Density-matrix bounds for singlet AlB as its bond stretches, (6e, 8o)

The bond length is set to r = 1.8, 2.08, 2.5, 3, 3.5, 4.2 and 5.2 Å. At each point H is the Coulomb Hamiltonian of 6 electrons in the 8 natural orbitals of a ¹A₁ CASSCF/cc-pVTZ solution, with 6 inner orbitals (4 a₁, 1 b₁, 1 b₂) kept full. This finite model is defined by its integrals in double precision, and its lower bounds say nothing about the continuum.

Orbitals at 2.08 Å (C2v labels; main atomic weights):
1 (a₁): σ; B 2p 33%, B 2s 26%, Al 3s 20%
2 (a₁): mixed σ; Al 3s 52%, Al 3p 23%
3 (a₁): nonbonding σ; B 2p 39%, B 2s 37%
4 (b₁), 5 (b₂): π; B 2p 63%, Al 3p 31%
6 (b₁), 7 (b₂): π*; Al 3p 59%, B 2p 33%
8 (a₁): σ*; Al 3p 40%, B 2p 18%, non-valence 17%

E(r) is H's lowest singlet eigenvalue, in millihartree (mEh) from −266.399 hartree. The correlation energy will mean its depth below the restricted Hartree–Fock solution of H that is reached from Φ, the closed-shell determinant of these orbitals with most weight in that state. How do the lower bounds hold up along this path, and do MP2 or coupled cluster fall below them?

Energy bounds are rounded outwards (lower ones down, upper ones up), and MP2, CCSD and CCSD(T) energies towards E. The bounds' gaps, and the percentages that follow, come from the printed numbers.

⟨H⟩ is linear in the one- and two-electron density matrices (the moments), so its minimum under conditions that every state obeys is a lower bound, here certified in interval arithmetic. The minimizing moments are called the optimum. With annihilators a, occupations n = a†a and their total N, ⟨B†B⟩ ≥ 0 for any linear combination B of monomials aa (D), a†a† (Q) or a†a (G). For aaa (T1) or a†aa (T2), the three-electron terms cancel in ⟨B†B + BB†⟩ ≥ 0. The moments are spin-invariant, and obey the sum rules ⟨X(N − 6)⟩ = ⟨XS_z⟩ = 0 for X = 1 or a†a.

Full CI gives the trial state Ψ (¹A₁), which is numerically exact, so the gaps below are the lower bounds' own slack.
r | natural occupations | weight of Φ | correlation energy | E ≤
1.8 Å | 1.96 1.76 0.96 0.96 0.22 0.06 0.06 0.01 | 0.41 | 113 | −73.00
2.08 Å | 1.98 1.84 1.80 0.11 0.11 0.07 0.07 0.02 | 0.82 | 86.6 | −87.026
2.5 Å | 1.97 1.87 1.84 0.08 0.08 0.07 0.07 0.04 | 0.84 | 87.9 | −104.893
3 Å | 1.93 1.88 1.83 0.10 0.07 0.07 0.06 0.06 | 0.83 | 94.1 | −94.145
3.5 Å | 1.91 1.88 1.74 0.23 0.06 0.06 0.05 0.05 | 0.79 | 105 | −80.427
4.2 Å | 1.91 1.89 1.51 0.48 0.06 0.06 0.05 0.05 | 0.68 | 128 | −68.503
5.2 Å | 1.91 1.89 1.22 0.77 0.06 0.06 0.05 0.05 | 0.55 | 162 | −63.410

Lower bounds, with each gap as a share of the correlation energy:
r | DQ | DQG | DQG+T1 | DQG+T1+T2
1.8 Å | −656 (516%) | −110.6 (33%) | −101.0 (25%) | −78.23 (4.6%)
2.08 Å | −677 (681%) | −96.60 (11%) | −93.50 (7.5%) | −87.317 (0.34%)
2.5 Å | −794 (784%) | −113.24 (9.5%) | −110.45 (6.3%) | −105.017 (0.14%)
3 Å | −898 (854%) | −103.38 (9.8%) | −100.59 (6.8%) | −94.247 (0.11%)
3.5 Å | −987 (863%) | −90.15 (9.3%) | −87.70 (6.9%) | −80.519 (0.088%)
4.2 Å | −1108 (812%) | −79.48 (8.6%) | −76.44 (6.2%) | −68.569 (0.052%)
5.2 Å | −1228 (719%) | −75.48 (7.5%) | −71.12 (4.8%) | −63.444 (0.021%)
mean seconds | 0.05 | 0.09 | 0.2 | 1.5

Next is the DQG optimum, uncertified. An eigenvalue is the least value of a condition's mean square over B with coefficients of norm 1 (– if above −10⁻⁵). At 1.8 Å and 5.2 Å another singlet is so close that the optimum may resemble a mixture of states.
r | DQG gap | largest difference from Ψ's occupations | T1 eigenvalue | T2 eigenvalue | gap closed by T1
1.8 Å | 37.6 | 0.089 | −0.033 | −0.056 | 26%
2.08 Å | 9.574 | 0.093 | −0.012 | −0.015 | 32%
2.5 Å | 8.347 | 0.057 | −0.0089 | −0.018 | 33%
3 Å | 9.235 | 0.069 | −0.017 | −0.024 | 30%
3.5 Å | 9.723 | 0.071 | −0.025 | −0.032 | 25%
4.2 Å | 10.977 | 0.079 | −0.032 | −0.046 | 28%
5.2 Å | 12.07 | 0.049 | −0.024 | −0.054 | 36%

At 1.8 Å, where the DQG gap is largest in mEh, Ψ has the leading weights |22200000⟩ 0.412, |22020000⟩ 0.412, |20202000⟩ 0.039 (digits are occupations of that point's natural orbitals, in order). The DQG optimum violates T2, for example on orbitals 5 [σ] and 6, 7 [π*]. Take B₁ = a†₆↓a₆↑a₅↑ and B₂ = a†₇↓a₇↑a₅↑ (braces are anticommutators).
rounded mean of | Ψ | DQG
{B₁†, B₁} = n₅↑n₆↑(1−n₆↓) + (1−n₅↑)(1−n₆↑)n₆↓ = n₆↓ + n₅↑n₆↑ − n₅↑n₆↓ − n₆↑n₆↓ | 0.007 | −0.002
{B₂†, B₂} = n₅↑n₇↑(1−n₇↓) + (1−n₅↑)(1−n₇↑)n₇↓ | 0.007 | −0.002
{B₁†, B₂} = [n₅↑ + (1−n₅↑)]a†₆↑a†₇↓a₇↑a₆↓ = a†₆↑a†₇↓a₇↑a₆↓ | 0.000 | 0.008
The last column's −0.002 for B₁ is already impossible, and the cross term makes it worse. For B = B₁ − B₂, ⟨B†B + BB†⟩ = −0.002 − 0.002 − 2×0.008 = −0.020, against 0.014 in Ψ. Alone, this 2×2 block gives E ≥ −110.2, closing 1.1% of the gap.

That optimum also violates T1, for example on orbitals 1 [σ], 2 [nonbonding σ], 3 [π], 5 [σ] and 7 [π*]. Take B₁ = a₅↑a₃↑a₁↑ and B₂ = a₇↑a₂↑a₁↑.
rounded mean of | Ψ | DQG
{B₁†, B₁} = n₁↑n₃↑n₅↑ + (1−n₁↑)(1−n₃↑)(1−n₅↑) = 1 − n₁↑ − n₃↑ − n₅↑ + n₁↑n₃↑ + n₁↑n₅↑ + n₃↑n₅↑ | 0.0491 | 0.0797
{B₂†, B₂} = n₁↑n₂↑n₇↑ + (1−n₁↑)(1−n₂↑)(1−n₇↑) | 0.0164 | 0.0060
{B₁†, B₂} = [n₁↑ + (1−n₁↑)]a†₃↑a†₅↑a₇↑a₂↑ = a†₃↑a†₅↑a₇↑a₂↑ | 0.0216 | 0.0290
In the last column the cross term's size exceeds the Cauchy–Schwarz limit √(0.0797×0.0060) = 0.0219. For B = B₁ − 2B₂, ⟨B†B + BB†⟩ = 0.0797 + 4×0.0060 − 4×0.0290 = −0.0123, against 0.0283 in Ψ. Alone, this 2×2 block gains next to nothing.

At 2.08 Å, Ψ has the leading weights |22200000⟩ 0.821, |22002000⟩ 0.025, |22020000⟩ 0.025. The DQG optimum violates T2, for example on orbitals 4, 5 [π] and 6, 7 [π*]. Take B₁ = a†₆↑a₇↑a₅↑, B₂ = a†₇↓a₆↓a₅↑ and B₃ = a†₇↓a₇↑a₄↓.
rounded mean of | Ψ | DQG
{B₁†, B₁} = n₅↑(1−n₆↑)n₇↑ + (1−n₅↑)n₆↑(1−n₇↑) = n₆↑ − n₅↑n₆↑ + n₅↑n₇↑ − n₆↑n₇↑ | 0.036 | 0.033
{B₂†, B₂} = n₅↑n₆↓(1−n₇↓) + (1−n₅↑)(1−n₆↓)n₇↓ | 0.017 | 0.017
{B₃†, B₃} = n₄↓n₇↑(1−n₇↓) + (1−n₄↓)(1−n₇↑)n₇↓ | 0.017 | 0.013
{B₁†, B₂} = [n₅↑ + (1−n₅↑)]a†₇↑a†₇↓a₆↓a₆↑ = a†₇↑a†₇↓a₆↓a₆↑ | 0.018 | 0.021
{B₁†, B₃} = −[n₇↑ + (1−n₇↑)]a†₅↑a†₇↓a₆↑a₄↓ = −a†₅↑a†₇↓a₆↑a₄↓ | −0.017 | −0.019
{B₂†, B₃} = [(1−n₇↓) + n₇↓]a†₅↑a†₆↓a₇↑a₄↓ = a†₅↑a†₆↓a₇↑a₄↓ | −0.001 | 0.001
For B = B₁ − B₂ + B₃, the last column gives ⟨B†B + BB†⟩ = 0.033 + 0.017 + 0.013 − 2×0.021 − 2×0.019 − 2×0.001 = −0.019, against 0.002 in Ψ. Alone, this 3×3 block gives E ≥ −96.48, closing 1.3% of the gap.

That optimum also violates T1, for example on orbitals 1 [σ], 2 [mixed σ] and 8 [σ*]. For B = a₈↑a₂↑a₁↑, {B†, B} = n₁↑n₂↑n₈↑ + (1−n₁↑)(1−n₂↑)(1−n₈↑) = 1 − n₁↑ − n₂↑ − n₈↑ + n₁↑n₂↑ + n₁↑n₈↑ + n₂↑n₈↑ has the mean 0.002 in Ψ, but −0.002 in that optimum. Alone, this inequality gains next to nothing.

At 5.2 Å, Ψ has the leading weights |22200000⟩ 0.551, |22020000⟩ 0.347, |20202000⟩ 0.016. The DQG optimum violates T2, for example on orbitals 2 [B 2sσ], 3 [σ] and 4 [σ*]. Take B₁ = a†₂↓a₄↑a₂↑ and B₂ = a†₂↓a₃↑a₂↑.
rounded mean of | Ψ | DQG
{B₁†, B₁} = n₂↑(1−n₂↓)n₄↑ + (1−n₂↑)n₂↓(1−n₄↑) = n₂↓ − n₂↑n₂↓ + n₂↑n₄↑ − n₂↓n₄↑ | 0.001 | 0.003
{B₂†, B₂} = n₂↑(1−n₂↓)n₃↑ + (1−n₂↑)n₂↓(1−n₃↑) | 0.000 | 0.000
{B₁†, B₂} = [n₂↑(1−n₂↓) − (1−n₂↑)n₂↓]a†₄↑a₃↑ = (n₂↑ − n₂↓)a†₄↑a₃↑ | 0.000 | −0.023
In the last column B₂ has a mean square of about zero, which by Cauchy–Schwarz leaves no room for such a cross term. For B = B₁ + B₂, ⟨B†B + BB†⟩ = 0.003 + 0.000 − 2×0.023 = −0.043, against 0.001 in Ψ. Alone, this 2×2 block, the better of two tried, gives E ≥ −72.37, closing 26% of the gap.

MP2, CCSD (iterated from the CISD amplitudes) and CCSD(T) are floating-point values for the same H, on the restricted Hartree–Fock solution that Φ relaxes to.
r | HOMO–LUMO gap (hartree) | MP2 | CCSD | CCSD(T)
1.8 Å | 0.27 | −27.5 | −62.4 | −66.6
2.08 Å | 0.32 | −42.9 | −86.68 | −86.844
2.5 Å | 0.34 | −61.6 | −104.53 | −104.700
3 Å | 0.32 | −48.4 | −93.54 | −93.79
3.5 Å | 0.29 | −29.1 | −79.58 | −79.93
4.2 Å | 0.21 | −6.0 | −67.50 | −68.00
5.2 Å | 0.14 | 7.8 | −62.35 | −63.17
All the values shown lie above the upper bounds, and so above E.

One point's lower bound and another's upper bound enclose E(5.2 Å) − E(2.5 Å), which the trial energies put at 41.483.
conditions | at least | at most | width over that
DQG | −75.48 − (−104.893) = 29.413 | −63.410 − (−113.24) = 49.83 | 49%
DQG+T1 | −71.12 − (−104.893) = 33.773 | −63.410 − (−110.45) = 47.04 | 32%
DQG+T1+T2 | −63.444 − (−104.893) = 41.449 | −63.410 − (−105.017) = 41.607 | 0.38%
DQG+T1 proves that 2.5 Å is the lowest of these points in this orbital space, whereas DQG cannot rule out 1.8 Å. That order need not hold for the real molecule.